Barta's bound for the XY model on a polyhedron of 10 triangles and 10 quadrilaterals

For 17 spins 1/2, H = Σ (−SᵢˣSⱼˣ − SᵢʸSⱼʸ) over 35 bonds: the path 1–2–…–15, 1–4, 1–6, 2–7, 2–13, 2–15, 3–12, 4–6, 4–11, 4–12, 5–10, 6–8, 6–9, 8–14, 8–15, 8–17, 10–16, 10–17, 12–14, 12–16, 14–16, 14–17. Bound the lowest energy E with total Sᶻ = 1/2, and the step from E to the lowest energy with Sᶻ = 3/2.

Bounds are rounded outwards (lower ones down, upper ones up) unless marked “about”, and the stars' minima are rounded down. Errors and the step's range come from the printed bounds.

Every exchange element is −1/2, though the graph has odd loops, so E ≥ min Hψ/ψ for any ψ > 0 on the 24,310 configurations with 8 spins down. If a counts antiparallel bonds, ψ = 1 has Hψ/ψ = −0.5a. As a is at most 27 and averages 35×2×8×9/(17×16) = 315/17, −13.5 ≤ E ≤ −9.264.

Take ψ = tᵃ with t = 1.11. Exchanging an antiparallel bond's spins adds −½t^(the change in a) to the diagonal energy. The worst configuration at each a:
a | configurations | down spins of the worst | Hψ/ψ
27 | 10 | {1,2,4,6,8,10,12,14} | −½(6t⁻¹ + 12t⁻³ + 4t⁻⁴ + 5t⁻⁶) ≥ −9.744
26 | 30 | {2,3,5,6,8,10,12,14} | −½(2t + 2t⁻¹ + 4t⁻² + 12t⁻³ + 6t⁻⁴) ≥ −9.998
25 | 60 | {1,3,5,7,8,10,12,14} | −½(2 + 10t⁻¹ + 5t⁻² + 6t⁻³ + 2t⁻⁴) ≥ −10.386
24 | 340 | {1,2,3,5,8,10,11,14} | −½(4t + 4 + 4t⁻¹ + 4t⁻² + 4t⁻³ + 4t⁻⁵) ≥ −10.295
23 | 1000 | {3,4,6,7,8,10,12,14} | −½(2t⁴ + 4t + 10t⁻¹ + 2t⁻³ + 5t⁻⁶) ≥ −10.311
22 | 1630 | {2,3,5,7,8,10,11,14} | −½(t³ + t² + 6t + 4 + t⁻¹ + 3t⁻² + 4t⁻³ + 2t⁻⁵) ≥ −10.354
21 | 2520 | {1,3,6,8,9,11,13,14} | −½(t⁴ + t³ + 5t + 4 + 4t⁻¹ + 2t⁻² + 4t⁻³) ≥ −10.294
20 | 3455 | {3,4,6,8,9,11,13,14} | −½(t⁴ + 3t² + 9t + 2t⁻¹ + t⁻² + 3t⁻³ + t⁻⁴) ≥ −10.336
19 | 3480 | {2,3,5,7,9,10,13,14} | −½(t⁴ + 3t³ + 2t² + 6t + 2 + 2t⁻² + 3t⁻³) ≥ −10.281
18 | 3440 | {3,5,6,8,9,12,13,14} | −½(2t⁴ + 2t³ + 2t² + 8t + 2 + 2t⁻¹) ≥ −10.459
17 | 3080 | {4…8,12,13,14} | −½(t⁶ + 2t⁴ + 2t³ + 12t) ≥ −10.481
16 | 2285 | {1,2,5,9,10,11,13,15} | −½(4t⁴ + 6t³ + 6t) ≥ −10.470
15 | 1460 | {2,3,7,9…13} | −½(t⁵ + 3t⁴ + 6t³ + 3t² + t + 1) ≥ −10.126
14 | 755 | {3,4,6,7,8,9,11,12} | −½(6t⁴ + 8t³) ≥ −10.025
13 | 410 | {1,2,5,6,7,9,10,13} | −½(2t⁵ + 4t⁴ + 4t³ + 3t²) ≥ −9.305
12 | 235 | {1,4,5,6,9,10,11,13} | −½(t⁶ + 3t⁵ + 4t⁴ + 2t³ + 1 + t⁻¹) ≥ −8.818
11 | 80 | {1,2,3,4,6,7,8,9} | −½(2t⁶ + 2t⁵ + 2t⁴ + 2t³ + t² + 2t) ≥ −8.168
10 | 40 | {1…7,13} | −½(3t⁶ + 4t⁵ + t⁴ + t³ + t) ≥ −8.174
So E ≥ −10.481. Raising t worsens the row a = 17, and lowering it a = 25. Numerically, those values of a hold 7.0% and 0.99% of the true state's weight.

For comparison, a star of d bonds with Sᶻ = m has its lowest level at −Δ/4 − ½√((d+1)²/4 + (Δ² − 1)m²) if |m| ≤ (d − 1)/2, where Δ = 0 is the zz coupling. Its polarized states, at Δd/4, lie higher. H is half the sum of the stars of 3, 5 and 6 bonds around every site, with the minima −4/4, −6/4 and −½√(3.5² − 1×0.5²), so E ≥ ½(−10×1 − 2×1.5 − 5×1.733) = −10.8325.

The eigenvector certifies −9.71433 ≤ E ≤ −9.71432. Barta's and Rayleigh's bounds, each optimized, with parameters counted after symmetry and errors relative to that upper end:
  tᵃ (1 parameter): −10.429 (7.4%) and −9.674 (0.42%)
  a factor per bond and site (5 parameters, 0.1 s): −10.250 (5.5%) and −9.675 (0.40%)
  + pairs at distance 2 (12 parameters, 0.2 s): −9.921 (2.1%) and −9.7118 (0.026%)
  + all pairs (13 parameters, 0.2 s): −9.889 (1.8%) and −9.7128 (0.016%)
Rayleigh's best t is about 1.131, and at its unrounded value Barta's bound is about −11.0.

With 7 spins down, such functions give [−9.668, −9.4683]. So by them alone the step lies between −9.668 + 9.7128 = 0.0448 and −9.4683 + 9.889 = 0.4207. That sector's eigenvector certifies [−9.47069, −9.47068], and the two eigenvectors narrow the difference to [0.24363, 0.24365].